Electron capture from He⁺ (n = 2) into Sc²⁰⁺ (n = 13)

An electron in ℝ³ has H = −½Δ − 21/r_A − 2/r_B in atomic units, with A and B fixed R apart. In ξ = (r_A+r_B)/R and η = (r_B−r_A)/R, the level 13qπ of ScHe²²⁺ has axial angular momentum m = 1, no node in ξ and 11 nodes in η, and 14rπ has one more in η (the names are those of the united atom). How close do their energies E come for 17 ≤ R ≤ 25?

Bounds are rounded outwards (lower ones down, upper ones up). Percentages and the tables' bounds on the gap come from the printed numbers.

A's n = 13 parabolic state with n₁ = 0, n₂ = 11 has E ≈ −1.305 − 2/R − 143/(7R²) − 213.8/R³, and B's n = 2 state with n₂ = 0 has E ≈ −1/2 − 21/R + 63/(2R³). To order 1/R these uncertified curves meet at 19/(136/169) = 23.6, and with all their terms at 21.8. Their combinations have 11 + 0 = 11 or 12 nodes in η.

With E = −2p²/R², 2r_Ar_B(H−E) is the sum of X = −∂(ξ²−1)∂ + 1/(ξ²−1) + p²(ξ²−1) − 23Rξ on ξ > 1 and Y = −∂(1−η²)∂ + 1/(1−η²) + p²(1−η²) − 19Rη on |η| < 1. Both levels use X's lowest eigenvalue α, with Y's twelfth or 13th β. Those never coincide, so 13qπ and 14rπ can't cross. As α + β grows with p and vanishes at a level, the level is above a trial energy exactly when α + β > 0 there. On Laguerre and Legendre series, X and Y are diagonal plus a sum of squares. Dropping the squares beyond a cut gives exact floors under α and β, and zeroing the coefficients beyond it gives ceilings.
At R = 21.5 and p = 18.55, 13qπ has α ≤ −450.2 and β ≤ 449.5, so α + β ≤ −0.7, and 14rπ has α ≥ −450.3 and β ≥ 451.5, so α + β ≥ 1.2. In Y, 344.1(1−η²) − 408.5η crests at η = −0.59 with the value 465.3, 15.9 above 13qπ's β ≈ 449.4, so the electron has to tunnel from B to A.

At 21.5, cuts at N Laguerre and L Legendre terms give:
N | L | 13qπ | 14rπ | apart by at least | time
3 | 23 | [−3.19, −1.48] | [−2.69, −1.35] | overlap | 10 ms
3 | 26 | [−1.99, −1.48] | [−1.71, −1.42] | overlap | 20 ms
3 | 29 | [−1.533, −1.489] | [−1.514, −1.471] | overlap | 20 ms
4 | 32 | [−1.4955, −1.4939] | [−1.4799, −1.4786] | 0.014 | 20 ms
4 | 35 | [−1.4945, −1.4942] | [−1.4792, −1.4788] | 0.015 | 20 ms
5 | 35 | [−1.4943, −1.4942] | [−1.4789, −1.4788] | 0.0153 | 20 ms

From 17 to 25 the two trade places. The last column has each one's probability (uncertified) of being on B's side of the crest in Y's potential.
R | 13qπ | 14rπ | gap ≤ | on B
17 | [−1.74, −1.73] | [−1.58, −1.57] | 0.17 | 0.64, 0.18
20.5 | [−1.539, −1.538] | [−1.503, −1.502] | 0.037 | 0.82, 0.17
21.2 | [−1.506, −1.505] | [−1.488, −1.487] | 0.019 | 0.62, 0.37
21.5 | [−1.49425, −1.49424] | [−1.47885, −1.47884] | 0.0155 | 0.37, 0.61
22 | [−1.482, −1.481] | [−1.461, −1.460] | 0.022 | 0.08, 0.90
22.5 | [−1.473, −1.472] | [−1.440, −1.439] | 0.034 | 0.02, 0.96
25 | [−1.443, −1.442] | [−1.345, −1.344] | 0.099 | <0.01, 0.99

A table says nothing between its rows, but the product RE falls as R grows, by the virial theorem. So on a stretch [x, y] the gap is at least (y × 14rπ's floor at y − x × 13qπ's ceiling at x)/y. For instance,
on [23.6, 25], (23.6×1.457 − 25×1.345)/25 ≥ 0.0304;
on [22.76, 23.6], (22.76×1.468 − 23.6×1.396)/23.6 ≥ 0.0197;
on [22.29, 22.76], (22.29×1.476 − 22.76×1.429)/22.76 ≥ 0.0165;
on [21.58, 21.69], (21.58×1.4917 − 21.69×1.4725)/21.69 ≥ 0.0116;
on [21.47, 21.58], (21.47×1.4952 − 21.58×1.4763)/21.58 ≥ 0.0112;
on [21.35, 21.47], (21.35×1.4995 − 21.47×1.4798)/21.47 ≥ 0.0113;
on [18.2, 19.78], (18.2×1.668 − 19.78×1.518)/19.78 ≥ 0.0167;
on [17, 18.2], (17×1.73 − 18.2×1.56)/18.2 ≥ 0.0559.
15 stretches prove a gap of at least 0.0100, 27 stretches (0.7 s) prove 0.0140, and 56 stretches (1.5 s) prove 0.0151. So the least gap is in [0.0151, 0.0155], which fixes it to 2.6%; its top end is 3.1% of He⁺'s n = 2 binding energy.

The slopes of the two series differ by 19/R² − 40.9/R³ − 736/R⁴ = 0.0335 at R = 21.5. With that, Landau–Zener theory (no bound) gives even odds of capture in one passage at the radial speed π(0.0155)²/(2 ln 2 × 0.0335) = 0.016.